A characteristic polynomial for the quantum Fredrickson–Andersen model on a triangle

The bonds ⟨ij⟩ are 1–2, 1–3, 2–3. Each site is 0 or 1 (excited, at energy δ), and at least one is excited. A site flips with amplitude −g times its number of excited neighbours. Enclose the lowest eigenvalue E₀ for
  (a) g = 1; δ = 4
  (b) g = 1; δ = −4

Bounds are rounded outwards (lower ones down, upper ones up). Percentages come from the rounded numbers as printed.

(a) No off-diagonal element is positive, so by Perron–Frobenius some ground state is nonnegative and has every symmetry. Up to the site permutations (1 2 3) and (1 2), the amplitudes (with their weights) are ψ₁ on 100 (3), ψ₂ on 110 (3), ψ₃ on 111 (1). The weight w counts the configurations that share an amplitude. H is symmetric for the squared norm Σ wψ², and ⟨H⟩ = Σ wψ(Hψ)/Σ wψ². On the amplitudes, H acts as
  (Hψ)₁ = 4ψ₁ − 2ψ₂
  (Hψ)₂ = −2ψ₁ + 8ψ₂ − 2ψ₃
  (Hψ)₃ = −6ψ₂ + 12ψ₃
The sums of the principal minors, size by size, are 4 + 8 + 12 = 24; 28 + 48 + 84 = 160; 288. So q(x) = det(x − H) = x³ − 24x² + 160x − 288.

Expand about a whole number just below the spectrum: q(2 + u) = u³ − 18u² + 76u − 56. The roots u are real because H is Hermitian, and positive because the signs alternate. With cₖ the coefficient of uᵏ, Σ 1/u = −c₁/c₀ and Σ 1/u² = (c₁² − 2c₀c₂)/c₀², and each sum exceeds the term of the lowest root. Σ 1/u = 19/14 gives E₀ ≥ 2.7368 (Newton's step), and Σ 1/u² = (76² − 2·56·18)/56² gives E₀ ≥ 2 + 56/√3760 ≥ 2.9132. The quotient of the sums is a weighted mean of the roots, so E₀ ≤ 2 + 76·56/3760 ≤ 3.1320. The trial state ψ = (11, 6, 4) has Hψ = (32, 18, 12) and ⟨H⟩ = (1056 + 324 + 48)/(363 + 108 + 16) = 1428/487 ≤ 2.9323.

Hence 2.9132 ≤ E₀ ≤ 2.9323, a gap of 1.8% of the trial energy's depth below the best unsymmetrized configuration (at 4). Numerically (uncertified) E₀ ≈ 2.9319, so the lower bound has 98% of the slack.

(b) Now
  (Hψ)₁ = −4ψ₁ − 2ψ₂
  (Hψ)₂ = −2ψ₁ − 8ψ₂ − 2ψ₃
  (Hψ)₃ = −6ψ₂ − 12ψ₃
The minors add to −4 − 8 − 12 = −24; 28 + 48 + 84 = 160; −288. So q(x) = x³ + 24x² + 160x + 288.

Now q(−15 + u) = u³ − 21u² + 115u − 87. Σ 1/u = 115/87 gives E₀ ≥ −14.2435, and Σ 1/u² = (115² − 2·87·21)/87² gives E₀ ≥ −15 + 87/√9571 ≥ −14.1108. Their quotient gives E₀ ≤ −15 + 115·87/9571 ≤ −13.9546. The trial state ψ = (1, 4, 11) has Hψ = (−12, −56, −156) and ⟨H⟩ = (−36 − 672 − 1716)/(3 + 48 + 121) = −606/43 ≤ −14.0930.

Hence −14.1108 ≤ E₀ ≤ −14.0930, a gap of 0.85% of the trial energy's depth below the best unsymmetrized configuration (at −12). Numerically E₀ ≈ −14.1027, so the upper bound has 54% of the slack.